Casimir bounds for a Heisenberg magnet on a graph of ten sites and 17 bonds

Site i has spin sᵢ and spin vector Sᵢ (ħ = 1). Enclose the lowest eigenvalue E₀ of
  (a) H = 3S₁·S₂ + 3S₁·S₃ + S₂·S₃ + S₂·S₄ + S₃·S₄ + 3S₃·S₅ + S₃·S₆ + S₄·S₆ + 3S₄·S₇ + 3S₄·S₈ + S₅·S₆ + S₆·S₈ + S₇·S₈ + S₇·S₉ + 3S₈·S₉ + S₈·S₁₀ + S₉·S₁₀, with all spins 1/2
  (b) H = 3S₁·S₂ + S₁·S₃ + S₂·S₃ + S₂·S₄ + 3S₃·S₄ + S₃·S₅ + S₃·S₆ + S₄·S₆ + S₄·S₇ + 3S₄·S₈ + S₅·S₆ + S₆·S₈ + S₇·S₈ + 3S₇·S₉ + S₈·S₉ + 3S₈·S₁₀ + S₉·S₁₀, with all spins 1/2

Bounds are rounded outwards (lower ones down, upper ones up). Percentages come from the rounded numbers as printed.

(a) Giving each term its own lowest eigenvalue, E₀ ≥ −87/4. Larger blocks can do better, and the addition of angular momenta solves some of them.

If the spins of two groups of sites add up to p ≥ q, the scalar product of their spin vectors is at least −q(p + 1). Allowing stars (a site with some of its neighbours), write H as the sum of the left sides in
  S₁·S₂ ≥ −(1/2)·(3/2) = −3/4
  S₃·S₅ ≥ −3/4
  2S₄·S₇ ≥ −2·(1/2)·(3/2) = −3/2
  2S₁·(S₂ + S₃) ≥ −2·(1/2)·2 = −2
  S₃·(S₁ + S₂ + S₅ + S₆) ≥ −(1/2)·3 = −3/2
  S₄·(S₂ + S₃ + S₆ + S₇ + S₈) ≥ −(1/2)·(7/2) = −7/4
  S₅·(S₃ + S₆) ≥ −(1/2)·2 = −1
  S₈·(S₄ + S₉) ≥ −1
  S₈·(S₄ + S₆ + S₇ + S₉ + S₁₀) ≥ −7/4
  S₉·(S₇ + S₈ + S₁₀) ≥ −(1/2)·(5/2) = −5/4
The shared terms add up: 1 + 2 = 3 for S₁·S₂; 1 + 1 + 1 = 3 for S₃·S₅, S₄·S₈, S₈·S₉; 2 + 1 = 3 for S₄·S₇, S₁·S₃. So E₀ ≥ −53/4 = −13.25.

Over all pairs of a group with total spin S, Σ Sᵢ·Sⱼ = [S(S+1) − Σ sᵢ(sᵢ+1)]/2. Allowing fully connected groups, write H as the sum of the left sides in
  2S₁·S₂ ≥ −3/2
  S₄·S₇ ≥ −3/4
  2S₃·(S₁ + S₅) ≥ −2
  S₄·(S₇ + S₈) ≥ −1
  S₄·(S₂ + S₃ + S₆ + S₇ + S₈) ≥ −7/4
  S₈·(S₄ + S₆ + S₉) ≥ −5/4
  S₁·S₂ + S₁·S₃ + S₂·S₃ ≥ (3/4 − 3·(3/4))/2 = −3/4
  S₃·S₅ + S₃·S₆ + S₅·S₆ ≥ −3/4
  S₇·S₈ + S₇·S₉ + S₈·S₉ ≥ −3/4
  S₈·S₉ + S₈·S₁₀ + S₉·S₁₀ ≥ −3/4
Here 2 + 1 = 3 for S₁·S₂, S₁·S₃, S₃·S₅; 1 + 1 + 1 = 3 for S₄·S₇, S₄·S₈, S₈·S₉. So E₀ ≥ −45/4 = −11.25. Allowing bipartite blocks (two groups with every bond between them) gains nothing.

For an upper bound, take 4a + 2b + c, where a = (1,2)(3,5)(4,7)(6,10)(8,9), b = (1,2)(3,5)(4,8)(6,10)(7,9), c = (1,3)(2,5)(4,7)(6,10)(8,9) are products of singlets (↑↓ − ↓↑)/√2. Between two of them, Sᵢ·Sⱼ is −3/4 or 3/4 times the overlap if their bonds link i to j in an odd or even number of steps, and otherwise 0. So
  ⟨a|H|a⟩ = (3/4)(−3 − 3 − 3 − 3) = −9
  ⟨a|b⟩ = 1/2, ⟨a|H|b⟩ = (3/8)(−3 − 3 − 3 − 3 + 1 − 1 − 3) = −45/8
  ⟨a|c⟩ = 1/2, ⟨a|H|c⟩ = (3/8)(−3 − 3 + 1 − 3 − 3 − 3) = −21/4
  ⟨b|H|b⟩ = (3/4)(−3 − 3 − 3 − 1) = −15/2
  ⟨b|c⟩ = 1/4, ⟨b|H|c⟩ = (3/16)(−3 − 3 + 1 − 3 − 3 − 3 + 1 − 1 − 3) = −51/16
  ⟨c|H|c⟩ = (3/4)(−3 − 3 − 3) = −27/4
and ⟨H⟩ = [16·(−9) + 16·(−45/8) + 8·(−21/4) + 4·(−15/2) + 4·(−51/16) − 27/4]/[16 + 16·(1/2) + 8·(1/2) + 4 + 4·(1/4) + 1] = −651/68 ≤ −9.5735.

Hence −11.25 ≤ E₀ ≤ −9.5735, a gap of 18% of the trial energy's depth below the spectrum's mean (at 0). Numerically (uncertified) E₀ ≈ −9.7809, so the lower bound has 88% of the slack.

(b) Term by term, E₀ ≥ −81/4.

Allowing stars, write H as the sum of the left sides in
  3S₁·S₂ ≥ −3·(1/2)·(3/2) = −9/4
  S₅·S₆ ≥ −3/4
  3S₇·S₉ ≥ −9/4
  S₈·S₁₀ ≥ −3/4
  S₃·(S₁ + S₂ + S₄ + S₅ + S₆) ≥ −7/4
  S₄·(S₃ + S₈) ≥ −1
  S₄·(S₂ + S₃ + S₆ + S₇ + S₈) ≥ −7/4
  S₈·(S₄ + S₆ + S₇ + S₉ + S₁₀) ≥ −7/4
  S₁₀·(S₈ + S₉) ≥ −1
Here 1 + 1 + 1 = 3 for S₈·S₁₀, S₃·S₄, S₄·S₈. So E₀ ≥ −53/4 = −13.25.

Allowing fully connected groups, write H as the sum of the left sides in
  2S₁·S₂ ≥ −3/2
  S₃·S₄ ≥ −3/4
  3S₇·S₉ ≥ −9/4
  S₈·S₁₀ ≥ −3/4
  S₄·(S₃ + S₈) ≥ −1
  S₄·(S₂ + S₃ + S₆ + S₇ + S₈) ≥ −7/4
  S₈·(S₄ + S₆ + S₇ + S₁₀) ≥ −3/2
  S₁·S₂ + S₁·S₃ + S₂·S₃ ≥ −3/4
  S₃·S₅ + S₃·S₆ + S₅·S₆ ≥ −3/4
  S₈·S₉ + S₈·S₁₀ + S₉·S₁₀ ≥ −3/4
Here 2 + 1 = 3 for S₁·S₂; 1 + 1 + 1 = 3 for S₃·S₄, S₈·S₁₀, S₄·S₈. So E₀ ≥ −47/4 = −11.75. Allowing bipartite blocks gains nothing.

For an upper bound, take 3a − b, where a = (1,2)(3,4)(5,6)(7,9)(8,10), b = (1,2)(3,10)(4,8)(5,6)(7,9). So
  ⟨a|H|a⟩ = (3/4)(−3 − 3 − 1 − 3 − 3) = −39/4
  ⟨a|b⟩ = −1/2, ⟨a|H|b⟩ = (−3/8)(−3 − 3 − 3 − 1 − 3 − 3) = 6
  ⟨b|H|b⟩ = (3/4)(−3 − 3 − 1 − 3) = −15/2
and ⟨H⟩ = [9·(−39/4) − 6·6 − 15/2]/[9 − 6·(−1/2) + 1] = −525/52 ≤ −10.0961.

Hence −11.75 ≤ E₀ ≤ −10.0961, a gap of 16% of the trial energy's depth below the spectrum's mean (at 0). Numerically E₀ ≈ −10.2474, so the lower bound has 91% of the slack.